Quantum bond vibrations in the dianion of pentalene, C₈H₆²⁻

In a Su–Schrieffer–Heeger model without Coulomb terms, 10 π electrons in all, each of spin ½, move on 8 carbon atoms, bonded along 1–2–3–4–5–6–7–8–1, 3–7. The one-electron matrix h has −t on each of the 9 bonds, and each t is the coordinate of its own untruncated oscillator, with the potential (t − 1)²/κ and the quantum ω. In units of an unstrained bond's hopping, κ = 0.8 and ω = 0.1. Enclose the ground energy E, counted from the free oscillators' zero-point energy.

Bounds are rounded outwards (lower ones down, upper ones up), and both terms of a bond's energy are rounded so as to lower it. The tables' gaps come from the printed numbers.

At t = 1, det(x + h) = x(x − 1)(x + 2)(x² − 2)(x³ − x² − 4x + 2). The occupied Hückel levels are −2.343, −1.414, −1.000, −0.471, 0, which give −10.456. A Lewis structure that doubles 1–8, 2–3, 4–5, at t = 1.8, gives E ≤ −3·2.8 = −8.4.

At any geometry the electrons' energy is at least −tr|X| + 2μ, with X = h − μ, and tr|X| ≤ tr(A + XA⁻¹X)/2 for every matrix A > 0. That is quadratic in the t's, so H lies above a set of softened harmonic oscillators. For μ = 0 and a diagonal A, each atom adds −A/2. A bond gains −ct², with c the mean of 1/A on its two atoms, and its ground energy is −c/(1 − κc) + (ω/2)(√(1 − κc) − 1).
A = 2.3, as in McClelland's bound, gives E ≥ −8·1.15 − 9(0.6667 + 0.0097) = −15.2876. Better, take A = 2.2 on the six atoms with two bonds and 2.6 on the two atoms with three bonds:
four bonds of type 2–2: c = 5/11, 1 − κc = 7/11, energy −0.7143 − 0.0102
four bonds of type 2–3: c = 60/143, 1 − κc = 95/143, energy −0.6316 − 0.0093
one bond of type 3–3: c = 5/13, 1 − κc = 9/13, energy −0.5556 − 0.0084
So E ≥ −(6·2.2 + 2·2.6)/2 − 4·0.7245 − 4·0.6409 − 1·0.564 = −15.2256.

From above, relaxing the bonds to t = 1 + κp, with p the bond order, moves the levels to −3.40, −2.16, −1.40, −0.73, 0, at an elastic cost of 2.461. From the unrounded levels, that determinant gives E ≤ −12.914, and mixing in states with one phonon and one electron–hole pair gives E ≤ −12.945 (30 ms). The unrounded levels' HOMO–LUMO gap goes from 1.414 to 2.156. The tables give upper minus lower bound relative to the upper bound's gain over Hückel, here 2.489. The choice A = |X|, with μ at the Fermi level, makes the inequality exact at one geometry. At the relaxed one its diagonal is 2.17, 2.07, 2.46, 2.07, 2.17, 2.07, 2.46, 2.07. The first two rows are worked above, and each later bound is a separate certificate with a full matrix A.
A | E ≥ | gap
a number | −15.2876 | 94%
by number of bonds | −15.2256 | 92%
|X| with every t ≈ 1.46 | −13.050 | 4.2%
|X| at the relaxed geometry | −13.030 | 3.4%
optimized (0.1 s) | −13.030 | 3.4%

At the relaxed geometry the comparison potential touches the true one and is convex, so for classical nuclei that geometry is the global minimum (to 10⁻⁶ in energy). The optimized A leaves frequencies of 0.70, 0.71, 0.71, 0.72, 0.75, 0.75, 0.78, 0.80, 0.81 times ω. Against the determinant it loses 0.116, 0.65% of that in the potential's minimum and 99.35% in zero-point energy, while the phonon admixture gains 0.031. Uncertified:
bonds | Hückel p | relaxed t | mean t in the lower bound
1–2, 1–8, 4–5, 5–6 | 0.65 | 1.52 | 1.52
2–3, 3–4, 6–7, 7–8 | 0.52 | 1.41 | 1.41
3–7 | 0.53 | 1.44 | 1.43

one change | range of relaxed t | E ≥, relaxed A | E ≥, optimized A | E ≤ | gap
ω = 0.03 | as above | −12.950 | −12.950 | −12.924 | 1.1%
ω = 0.3 | as above | −13.260 | −13.254 | −13.000 | 10%
ω = 0.5 | as above | −13.490 | −13.473 | −13.048 | 16%
ω = 1 | as above | −14.066 | −14.000 | −13.145 | 32%
κ = 0.1 | 1.05 to 1.07 | −10.781 | −10.781 | −10.768 | 4.2%
κ = 0.2 | 1.10 to 1.13 | −11.105 | −11.105 | −11.080 | 4.0%
κ = 0.3 | 1.16 to 1.20 | −11.428 | −11.428 | −11.391 | 4.0%
κ = 1.2 | 1.61 to 1.79 | −14.303 | −14.302 | −14.185 | 3.1%
κ = 1.5 | 1.76 to 1.99 | −15.255 | −15.253 | −15.114 | 3.0%